Choosing moments to bound the energy of the dication of as-indacene in the Hubbard model

The neutral parent is C₁₂H₈, with the SMILES C1=CC2=CC=C3C=CC=C3C2=C1. Its 12 carbons, numbered in that order, have one π orbital each, and the 14 bonds are 1–2–…–12, 1–12, 3–11 and 6–10. The Hamiltonian is H = −t Σ hᵢⱼ + U Σ nᵢ↑nᵢ↓, where hᵢⱼ = Σσ (c†ᵢσ cⱼσ + h.c.) hops along a bond. Here t = 1 and U = 3, so energies are in units of t.

E₀ is the lowest energy of this finite lattice model with 10 π electrons. Which of 10 families of constraints raise a lower bound on it most cheaply?

Bounds are rounded outwards (lower ones down, upper ones up). Unless stated otherwise, gaps and percentages come from the printed numbers.

The Hückel levels are −2.461, −1.938, −1.414, −1, −0.832, −0.305, −0.239, 1, 1.414, 1.700, 1.756 and 2.319, so 10 free electrons close a shell below a gap of 0.527, at a total of −15.29. With the interaction, the best determinant found, which breaks spin symmetry with |n↑ − n↓| up to 0.61, gives E₀ ≤ −9.276, and a Lanczos vector of spin 0 over 627,264 determinants gives E₀ ≤ −10.601. Their difference, 1.325, serves as the correlation energy.

A ground state makes the matrix ⟨A†B⟩ positive semidefinite for A, B in any list of operators, and has ⟨A†(Σnᵢ − 10)⟩ = 0, so the least ⟨H⟩ under these conditions is a lower bound. The first list has 1, cᵢσ, nᵢ, nᵢ↑nᵢ↓, cᵢ↑cᵢ↓, the spins Sᵢ and their adjoints. Averaging over spin rotations and the symmetry (1↔8, 2↔7, 3↔6, 4↔5, 9↔12, 10↔11) leaves 258 unknown moments, and the bound is −15.290, which up to rounding is no better than dropping the interaction. No state has the optimal moments found. They make atom 3 empty, single and double with probabilities p₀ = 0.044, p₁ = 0.956 and p₂ = 0.000, for which Cauchy–Schwarz limits √(⟨h₂₃⟩² + ⟨h₃₄⟩² + ⟨h₃,₁₁⟩²) to √(8p₁)(√p₀ + √p₂) = 0.58, yet they have √(0.986² + 1.354² + 0.748²) = 1.83.

At atom 3 the equations of motion are
  [c₃↑, H] = −c₂↑ − c₄↑ − c₁₁↑ + 3n₃↓c₃↑,
  [n₃↓c₃↑, H] = 3n₃↓c₃↑ − (n₃↓c₂↑ − S⁻₃c₂↓ + c†₂↓c₃↑c₃↓) − (n₃↓c₄↑ − S⁻₃c₄↓ + c†₄↓c₃↑c₃↓) − (n₃↓c₁₁↑ − S⁻₃c₁₁↓ + c†₁₁↓c₃↑c₃↓).
They suggest some of these 10 candidates, each taken together with adjoints, spin-rotated images and i ↔ j:
- Hubbard operators: nᵢ↓cᵢ↑ on the 12 atoms
- hops: Σσ c†ᵢσ cⱼσ on the 14 bonds
- singlet pairs: cᵢ↑cⱼ↓ − cᵢ↓cⱼ↑ on the 14 bonds
- spin-dressed electrons: Sᶻᵢcⱼ↑ + S⁻ᵢcⱼ↓ on the 14 bonds
- charge-dressed electrons: nᵢcⱼ↑ on the 14 bonds
- spin twists: Sᵢ×Sⱼ on the 14 bonds
- spin-dressed Hubbard operators: Sᶻᵢ(nⱼ↓ − ½)cⱼ↑ + S⁻ᵢ(nⱼ↑ − ½)cⱼ↓ on the 14 bonds
- distant pairs: cᵢσ cₖσ′ on the 20 pairs i, k two bonds apart
- two-site density matrices: ρ ⪰ 0 on the 14 bonds
- three-site density matrices: ρ ⪰ 0 on the 20 connected triples

Each round tries every candidate left. The table gives the share of the remaining gap that it closes, and in brackets the moments that it adds. Of those that close at least 2% and a third of the round's largest share, the best per added moment is kept. A row ends when its family is kept. We stop after six rounds. Figures for sets whose bounds aren't printed use unrounded values.

candidate | round 1 | round 2 | round 3 | round 4 | round 5 | round 6
Hubbard operators | 73% (102) | 65% (80)
hops | 17% (252) | 11% (238) | 0% (238) | 0% (238) | 0% (238) | 0.5% (178)
singlet pairs | 19% (133) | 12% (119) | 0% (119) | 0% (119) | 0% (119) | 0.3% (89)
spin-dressed electrons | 0% (340) | 31% (318) | 52% (458)
charge-dressed electrons | 22% (340) | 10% (318) | 11% (458) | 8% (752) | 9% (1056) | 8% (916)
spin twists | 0% (49) | 9% (49) | 1% (49) | 0.4% (49) | 0.2% (39) | 0% (39)
spin-dressed Hubbard operators | 0% (380) | 14% (358) | 5% (458) | 18% (702)
distant pairs | 0% (320) | 1% (320) | 0.1% (300) | 1% (300) | 0.2% (300) | 0% (290)
two-site density matrices | 29% (22)
three-site density matrices | 59% (732) | 43% (710) | 28% (680) | 13% (570) | 13% (500)

round | added | moments | largest block | seconds for the kept set | E₀ ≥ | gap/correlation energy
1 | two-site density matrices | 280 | 12 | 0.3 | −13.950 | 253%
2 | Hubbard operators | 360 | 12 | 0.4 | −11.784 | 89%
3 | spin-dressed electrons | 818 | 26 | 1.3 | −11.169 | 43%
4 | spin-dressed Hubbard operators | 1520 | 40 | 4.1 | −11.069 | 35%
5 | three-site density matrices | 2020 | 40 | 8.6 | −11.010 | 31%
6 | charge-dressed electrons | 2936 | 54 | 30 | −10.977 | 28%

The spin-dressed electrons work together with the two-site density matrices: they raise the bound by under 0.001 in round 1, but by 1.037 in round 2. Once the Hubbard operators are in, the gain from three-site density matrices falls from 1.426 to 0.336. Leaving one family out of the final set multiplies its gap by 1.00 (two-site density matrices), 2.3 (Hubbard operators), 1.85 (spin-dressed electrons), 1.20 (spin-dressed Hubbard operators), 1.13 (three-site density matrices) and 1.09 (charge-dressed electrons).

Here are some uncertified moments of the optima found, beside the symmetry-averaged trial state's. Some spin correlations are left out.

moment | round 1 | round 2 | round 6 | trial state
⟨n₁⟩ | 0.817 | 0.842 | 0.852 | 0.861
⟨n₂⟩ | 0.788 | 0.838 | 0.813 | 0.793
⟨n₃⟩ | 0.893 | 0.828 | 0.850 | 0.867
⟨n₄⟩ | 0.849 | 0.829 | 0.825 | 0.824
⟨n₉⟩ | 0.810 | 0.836 | 0.828 | 0.819
⟨n₁↑n₁↓⟩ | 0.037 | 0.067 | 0.081 | 0.096
⟨n₂↑n₂↓⟩ | 0.019 | 0.052 | 0.067 | 0.072
⟨n₃↑n₃↓⟩ | 0.039 | 0.068 | 0.098 | 0.113
⟨n₄↑n₄↓⟩ | 0.044 | 0.062 | 0.078 | 0.084
⟨n₉↑n₉↓⟩ | 0.025 | 0.052 | 0.070 | 0.079
⟨h₁₂⟩ | 1.090 | 1.098 | 1.043 | 1.039
⟨h₁,₁₂⟩ | 1.121 | 1.097 | 1.086 | 1.159
⟨h₂₃⟩ | 1.060 | 0.947 | 0.979 | 0.959
⟨h₃₄⟩ | 1.183 | 1.067 | 1.115 | 1.175
⟨h₃,₁₁⟩ | 0.899 | 0.762 | 0.701 | 0.654
⟨S₁·S₂⟩ | – | – | −0.207 | −0.183
⟨S₁·S₁₂⟩ | – | – | −0.233 | −0.244
⟨S₂·S₃⟩ | – | – | −0.172 | −0.144
⟨S₃·S₄⟩ | – | – | −0.228 | −0.247

The mean occupations per one-electron orbital, each rounded on its own, are:

level | round 1 | round 2 | round 6 | trial state
−2.461 | 1.995 | 1.957 | 1.935 | 1.922
−1.938 | 1.974 | 1.934 | 1.910 | 1.901
−1.414 | 1.977 | 1.834 | 1.873 | 1.870
−1.000 | 1.953 | 1.567 | 1.739 | 1.794
−0.832 | 1.982 | 1.360 | 1.606 | 1.761
−0.305 | 0.029 | 0.634 | 0.350 | 0.215
−0.239 | 0.050 | 0.557 | 0.281 | 0.182
1.000 | 0.010 | 0.077 | 0.073 | 0.077
1.414 | 0.022 | 0.032 | 0.063 | 0.067
1.700 | 0.004 | 0.002 | 0.058 | 0.076
1.756 | 0.0004 | 0.047 | 0.066 | 0.081
2.319 | 0.004 | 0.001 | 0.045 | 0.055

With the multipliers checked in interval arithmetic, the families kept give −10.977 ≤ E₀ ≤ −10.601. For other values of U, here is the bracket with the first list and Hubbard operators, and the share of it that one more family closes.

U | 1 | 2 | 4 | 8 | 16
E₀ ≤ | −13.376 | −11.828 | −9.642 | −7.472 | −6.016
E₀ ≥ | −13.642 | −12.605 | −11.297 | −9.933 | −8.862
hops | 0% | 0% | 0% | 0% | 0%
singlet pairs | 0% | 0% | 0% | 0% | 0%
spin-dressed electrons | 51% | 54% | 55% | 55% | 56%
charge-dressed electrons | 16% | 15% | 17% | 22% | 32%
spin twists | 0% | 0% | 0% | 0% | 0%
spin-dressed Hubbard operators | 2% | 4% | 9% | 17% | 30%
distant pairs | 0% | 0% | 0% | 0% | 0%
two-site density matrices | 0.1% | 2% | 11% | 29% | 50%
three-site density matrices | 13% | 26% | 38% | 52% | 66%